Two electrons in an elliptic quantum dot

Two electrons in a trap with frequencies 1 and 2.5 have the relative Hamiltonian H = p² + ¼[x² + 6.25y²] + λ/r on ℝ², in oscillator units, with λ = 9. E₁ ≤ E₂ ≤ … are its singlet levels that are even in x and even in y.

Bounds, including ρ, are rounded outwards (lower ones down, upper ones up). Gaps come from the printed numbers.

At λ = 0, the levels (i + ½) + 2.5(j + ½), with i even and j even, begin with 1.75 at (0, 0), 3.75 at (2, 0), 5.75 at (4, 0), 6.75 at (0, 2), 7.75 at (6, 0), 8.75 at (2, 2), 9.75 at (8, 0), 10.75 at (4, 2) and 11.75 at (0, 4). The tangent 9/r ≥ 13.5/2.64 − 4.5r²/2.64³ takes 0.97827 off each squared trap frequency, leaving modes 0.1474 and 2.2960. So E₁ ≥ 6.335 from 5.1136 + 0.5 × 0.1474 + 0.5 × 2.2960 and E₂ ≥ 6.630 from 5.1136 + 2.5 × 0.1474 + 0.5 × 2.2960.

Trial functions are rᵏ cos lθ exp(−0.4r²), with θ the angle from the x axis and |l| ≤ k ≤ D, where the two lowest powers of l = 0 enter only as 1 + λr to keep ⟨H²⟩ finite. H sends rᵏ to (l² − k²)rᵏ⁻² + λrᵏ⁻¹ + (1.6k + 1.6)rᵏ + (0.9225 − 1.3125 cos²θ)rᵏ⁺², and between l = 0, 2 and 4, cos²θ has diagonal 1/2, 1/2, 1/2 and couplings √(1/8) and 1/4.

Levels rise with λ, and if Eₙ₊₁ ≥ ρ, a state with mean η < ρ and variance σ² proves Eₙ ≥ η − σ²/(ρ − η). So start from E₉ ≥ 11.75, and raise λ while the Ritz value of E₈ (D = 28) stays under that.
λ | Ritz values just below η | η − σ²/(ρ − η) | from here on
2 | 8.27, 8.88, 9.86, 10.73 | 11.6373 − (4.2×10⁻⁷)/(11.75 − 11.6373) | E₈ ≥ 11.637
3.75 | 7.93, 9.19, 9.79, 10.74 | 11.5717 − (8.5×10⁻⁷)/(11.637 − 11.5717) | E₇ ≥ 11.571
5.5 | 7.37, 8.87, 10.01, 10.60 | 11.5163 − (5.7×10⁻⁷)/(11.571 − 11.5163) | E₆ ≥ 11.516
7.5 | 6.58, 8.26, 9.84, 10.91 | 11.4578 − (1.4×10⁻⁷)/(11.516 − 11.4578) | E₅ ≥ 11.457
8.5 | 6.98, 8.67, 10.29 | 11.3462 − (9.2×10⁻⁸)/(11.457 − 11.3462) | E₄ ≥ 11.346

At λ = 9, take ρ = 11.346. On the lowest three Ritz vectors, each negative eigenvalue μ of H − ρ against (H − ρ)² gives one of Lehmann's lower bounds ρ + 1/μ, from E₃ down. E₁'s gap is relative to its Coulomb shift 5.42.
D | functions | E₃ | E₂ | E₁ | σ² for E₁ | gap | time
4 | 8 | [8.22, 11.99] | [6.46, 10.22] | ≤ 7.449 | 1.3 | – | 7 ms
6 | 15 | [9.03, 11.34] | [7.16, 9.30] | [−295.36, 7.23] | 0.39 | 5583% | 10 ms
8 | 24 | [9.14, 10.88] | [7.21, 8.98] | [6.06, 7.18] | 0.084 | 21% | 10 ms
12 | 48 | [10.13, 10.53] | [8.844, 8.869] | [7.16805, 7.16852] | 0.0017 | 0.0087% | 20 ms
16 | 80 | [10.481, 10.498] | [8.86486, 8.86524] | [7.1684045, 7.1684093] | 1.9×10⁻⁵ | 8.9×10⁻⁵% | 50 ms
24 | 168 | [10.4964549, 10.4964590] | [8.865187509, 8.865187555] | [7.168408376, 7.168408377] | 1.1×10⁻⁹ | 1.8×10⁻⁸% | 0.11 s
Neither 3.75 nor 6.630 could have served as Temple's ρ for E₁. E₁'s trial state has weights 0.4210, 0.4507, 0.1086, 0.0173, 0.0022, 0.0002 in l = 0, 2, 4, 6, 8, 10, and under 0.0001 in each other l.